Cutting a C₂₁H₁₁ radical with two pentagons and four hexagons into fragments: lower bounds in the extended Hubbard model

The molecule is C₂₁H₁₁, with the SMILES [CH]1C=CC2=C1C1=C3C(=C2)C2=C4C(=CC=C2)C=CC(=C43)C=C1. Its 21 carbons, numbered in that order, have one π orbital each, and the 26 bonds are 1–2–…–9, 10–11–12–13–14–15, 16–17–18–19, 20–21, 1–5, 4–9, 6–21, 7–19, 8–10, 10–15, 11–19, 12–16 and 18–20. The Hamiltonian is H = −t Σ hᵢⱼ + U Σ nᵢ↑nᵢ↓ + V Σ (nᵢ − 1)(nⱼ − 1), where hᵢⱼ = Σσ (c†ᵢσ cⱼσ + h.c.) hops along a bond. Here t = 1, U = 12 and V = 1 on the bonds, so energies are in units of t.

We bound E₀, the lowest energy of this finite lattice model with 21 π electrons, using interacting pieces of at most six atoms.

Bounds are rounded outwards (lower ones down, upper ones up). Gaps and percentages come from the printed numbers.

From above, the best determinant found gives −4.318 and a matrix-product state of bond dimension 300 gives E₀ ≤ −5.801, with a hopping energy of −11.3. For a lower bound, put xᵢ = nᵢ − 1 and qᵢ = xᵢ²/2. Since Σxᵢ = 0, the on-site terms equal 12Σqᵢ, and any multiple μΣxᵢ can be subtracted. If H is cut into pieces, E₀ is at least the sum of their lowest eigenvalues, each taken over all electron numbers N and spins S (Anderson's bound).

Start with the stars (an atom and its neighbours). Each term is shared equally among those of the 21 pieces that contain it. Here μ = 0. Like pieces share a row.

piece | how many | N, S | energy ≥
−(1/2)(h₁₂ + h₂₃) + 4(q₁ + q₂ + q₃) + (1/2)(x₁x₂ + x₂x₃) | 2 | 3, 1/2 | −0.39654
−(1/2)(h₁₂ + h₁₅) + 4(q₁ + q₂) + 3q₅ + (1/2)(x₁x₂ + x₁x₅) | 8 | 3, 1/2 | −0.42573
−(1/2)(h₁₅ + h₄₅ + h₅₆) + 4q₁ + 3(q₄ + q₅ + q₆) + (1/2)(x₁x₅ + x₄x₅ + x₅x₆) | 4 | 4, 1 | −0.65600
−(1/2)(h₃₄ + h₄₅ + h₄₉) + 4(q₃ + q₉) + 3(q₄ + q₅) + (1/2)(x₃x₄ + x₄x₅ + x₄x₉) | 3 | 4, 1 | −0.62490
−(1/2)(h₄₉ + h₈₉) + 3(q₄ + q₈) + 4q₉ + (1/2)(x₄x₉ + x₈x₉) | 1 | 3, 1/2 | −0.45337
−(1/2)(h₆₇ + h₇₈ + h₇,₁₉) + 3(q₆ + q₇ + q₈ + q₁₉) + (1/2)(x₆x₇ + x₇x₈ + x₇x₁₉) | 3 | 4, 1 | −0.68615

So E₀ ≥ −2×0.39654 − 8×0.42573 − 4×0.65600 − 3×0.62490 − 0.45337 − 3×0.68615 = −11.20944. The pieces' ground states disagree: ⟨h₁₅⟩ is 0.66 in {1, 4, 5, 6} but 0.88 in {1, 2, 5} (the trial state has 0.35), and ⟨q₇⟩ is 0.036 in {7, 11, 18, 19} but 0.094 in {6, 7, 8, 19} (the trial state has 0.027). Moving a little of a term to the piece where it contributes the higher energy raises the sum.

The next table tunes the shares, then adds a free-electron piece that spans the whole graph (its minimum is −Σ|one-electron levels|), and then lets overlapping pieces trade terms Sᵢ·Sⱼ, xᵢxⱼ and longer hops that cancel in the sum. Each entry has its own tuned μ.

pieces | how many | atoms in each | equal | tuned | free piece | trades | gap/hopping energy | seconds
bonds | 26 | 2 | −22.50 | −22.14 | −20.07 | −20.07 | 126% | 11
stars | 21 | 3–4 | −11.21 | −7.73 | −7.73 | −7.67 | 17% | 18
connected triples | 41 | 3 | −12.99 | −10.02 | −10.02 | −10.00 | 37% | 44
pentagons and hexagons | 6 | 5–6 | −8.67 | −8.28 | −8.28 | −8.23 | 21% | 27
bonds with all their neighbours | 26 | 4–6 | −10.36 | −6.94 | −6.94 | −6.52 | 6.4% | 200

For the bonds with all their neighbours, the three steps remove 75%, 0% and 9% of the equal shares' gap. The stars end above the pentagons and hexagons, although the latter have up to six atoms.

Here is a whole certificate on the pentagons and hexagons, with the shares from the column “tuned” rounded. Here μ = 0. A piece's slack is its mean in the trial state less its bound.

piece | copies | N, S | energy ≥ | slack
−(h₁₂ + h₁₅ + h₂₃ + h₃₄) − 0.8h₄₅ + 12(q₁ + q₂ + q₃) + 6.7q₄ + 4.4q₅ + x₁x₂ + x₁x₅ + x₂x₃ + x₃x₄ − 2.7x₄x₅ | 1 | 5, 1/2 | −1.332 | 0.338
−0.2h₄₅ − (h₄₉ + h₅₆ + h₈₉) − 0.6h₆₇ + 5.3q₄ + 7.6q₅ + 8.4q₆ + 0.2q₇ + 3.7q₈ + 12q₉ + 3.7x₄x₅ + x₄x₉ + x₅x₆ + x₈x₉ − 0.1x₆x₇ + 2.1x₇x₈ | 1 | 6, 0 | −1.480 | 0.517
−0.4h₆₇ − (h₆,₂₁ + h₁₈,₂₀ + h₂₀,₂₁) − 0.1h₇,₁₉ − 0.6h₁₈,₁₉ + 3.6q₆ + 5.9q₇ + 6.1q₁₈ + 3.7q₁₉ + 12(q₂₀ + q₂₁) + 1.1x₆x₇ + x₆x₂₁ + x₁₈x₂₀ + x₂₀x₂₁ + 4x₇x₁₉ + 0.2x₁₈x₁₉ | 1 | 6, 0 | −1.372 | 0.418
−(h₇₈ + h₈,₁₀) − 0.9(h₇,₁₉ + h₁₀,₁₁ + h₁₁,₁₉) + 5.9q₇ + 8.3q₈ + 7.8q₁₀ + 4.7q₁₁ + 5.3q₁₉ − 1.1x₇x₈ − 3(x₇x₁₉ + x₁₁x₁₉) + x₈x₁₀ − 0.6x₁₀x₁₁ | 1 | 5, 1/2 | −1.394 | 0.598
−0.1h₁₀,₁₁ − (h₁₀,₁₅ + h₁₂,₁₃ + h₁₃,₁₄ + h₁₄,₁₅) − 0.3h₁₁,₁₂ + 4.2q₁₀ + 0.2q₁₁ + 6q₁₂ + 12(q₁₃ + q₁₄ + q₁₅) + 1.6x₁₀x₁₁ + x₁₀x₁₅ + x₁₂x₁₃ + x₁₃x₁₄ + x₁₄x₁₅ + 0.5x₁₁x₁₂ | 1 | 6, 0 | −1.402 | 0.241
−0.7h₁₁,₁₂ − 0.1h₁₁,₁₉ − (h₁₂,₁₆ + h₁₆,₁₇ + h₁₇,₁₈) − 0.4h₁₈,₁₉ + 7.1q₁₁ + 6q₁₂ + 12(q₁₆ + q₁₇) + 5.9q₁₈ + 3q₁₉ + 0.5x₁₁x₁₂ + 4x₁₁x₁₉ + x₁₂x₁₆ + x₁₆x₁₇ + x₁₇x₁₈ + 0.8x₁₈x₁₉ | 1 | 6, 0 | −1.317 | 0.382

So E₀ ≥ −1.332 − 1.480 − 1.372 − 1.394 − 1.402 − 1.317 = −8.297. The slacks add up to 2.494, which is this certificate's gap up to rounding, and 24% of that lies in the piece on {7, 8, 10, 11, 19}. The best entry in the table of all the cuts gives −6.52 ≤ E₀ ≤ −5.801.